Lower bounds from smaller clusters, for p e⁺ p̄ e⁻

Four point charges move in continuous three-dimensional space, with H = Σ pᵢ²/2mᵢ + Σᵢ<ⱼ qᵢqⱼ/rᵢⱼ and ħ = 1. Particles 1 to 4 are p, p̄, e⁺, e⁻, with charges +1, −1, +1, −1 and masses 1836.15, 1836.15, 1, 1 in electron masses, so that energies are in hartree. Only Coulomb forces act, and nothing decays. E is the bottom of the spectrum, at zero total momentum. Labels such as 12 name groups of particles. Bound E by splitting H.

Bounds are rounded outwards (lower ones down, upper ones up). Gaps, and percentages of them, come from the printed numbers.

If H is split into pieces, E is at least the sum of their ground energies. An attraction −g/r with kinetic energy νk²/2, where the momentum k is conjugate to the separation, has the ground energy −g²/(2ν). An isolated pair has ν = 1/mᵢ + 1/mⱼ:
attracting pairs | g | ν | energy alone
12 | 1 | 1/1836.15 + 1/1836.15 | −459.0
14, 23 | 1 | 1/1836.15 + 1 | −0.4997
34 | 1 | 2 | −0.25

Drop the repulsions (13, 24) and divide each particle's kinetic energy equally among its attractions. Rounded down, the pairs get ν₁₂ = 5.446×10⁻⁴; ν₁₄ = ν₂₃ = 0.5002; ν₃₄ = 1, so E ≥ −½[1/(5.446×10⁻⁴) + 2 × 1/0.5002 + 1/1] ≥ −920.7. Better, particle 1 gives all to 12; 2 gives all to 12; 3 gives 0.66 to 23 and 0.34 to 34; 4 gives 0.66 to 14 and 0.34 to 34. Then ν₁₂ = 0.001089; ν₁₄ = ν₂₃ = 0.66; ν₃₄ = 0.68, and E ≥ −½[1/0.001089 + 2 × 1/0.66 + 1/0.68] ≥ −461.4. Letting each k mix in the other particles' momenta was found to gain under 2%.

A triple can also keep part of a repulsion. Each takes a positive part of the kinetic form, which fixes its three ν (rounded here, with their shares of the isolated values; the rest of each is spent in triples that lack that pair). Its energy is at least inf (hφ)/φ for its Hamiltonian h and any φ > 0 (Barta). Here log φ is a polynomial of 255 terms in compactified distances, and Bernstein expansions verify the infimum. With optimized shares:
124 (and likewise 123): potential −0.5/r₁₂ − 0.889/r₁₄ + 0.79/r₂₄, with ν₁₂ = 0.0005446 (50%), ν₁₄ = 0.1953337 (20%), ν₂₄ = 0.1881097 (19%). Its pair 12 alone would have −229.5, and the triple is above −229.97.
234 (and likewise 134): potential −0.111/r₂₃ − 0.5/r₃₄ + 0.21/r₂₄, with ν₂₃ = 0.3963 (40%), ν₃₄ = 1.0000 (50%), ν₂₄ = 0.2222 (22%). Its pair 34 alone would have −0.125, and the triple is above −0.126.
So E ≥ −2 × 229.97 − 2 × 0.126 ≥ −460.2.

Alternatively, keep all six forces. At each distance R of its nuclei, a hydrogen molecule's electrons lie above the clamped curve W(R), which includes 1/R and is bounded below separately. Let −ε(s) be the resulting lower bound on the nuclear motion sk²/2 + W, so that ε(0) = 1.1746. Let 2 and 4 play the molecule's electrons, with an inverse mass of at least a = 0.0005446, and keep only the relative motion of 1 and 3, whose inverse masses, rounded down, add up to ν = 1.0005446. Scaling gives s = ν/a ≥ 1800, and E ≥ −ε/a = −1.0118/0.0005446 ≥ −1857.9. Better, give a share θ of the whole potential to this molecule, with a = 0.0005446, and the rest to a second, of opposite charges, in which 1 and 3 play the electrons, with inverse mass b = 0.0005446. What is left lets the nuclei vibrate with s = (1.0005446 − 2b)/a ≥ 1800 and (1.0005446 − 2a)/b ≥ 1800. So E ≥ −1.0118θ²/a − 1.0118(1 − θ)²/b, whose maximum, near θ = 0.500, is at least −929.0. The value ε = 1.0118 isn't set by the well, but is all that is proved about W beyond R = 170.

From above, the separately calculated fragments 12 + 34 give E ≤ −459.2, which 200 correlated Gaussians don't improve. Relative to that energy:
pieces | E ≥ | gap | seconds
pairs, equal shares | −920.7 | 101% | –
pairs, tuned shares | −461.4 | 0.48% | –
triples | −460.2 | 0.22% | 27
one hydrogen molecule | −1857.9 | 305% | –
two hydrogen molecules | −929.0 | 102% | –
Thus −460.2 ≤ E ≤ −459.2, from the row for triples. Triples close 55% of the gap that pairs leave.

The rest is uncertified. The triples' own trial energies add up to −459.3, so up to about 90% of their gap comes from bounding them, and the rest from the splitting.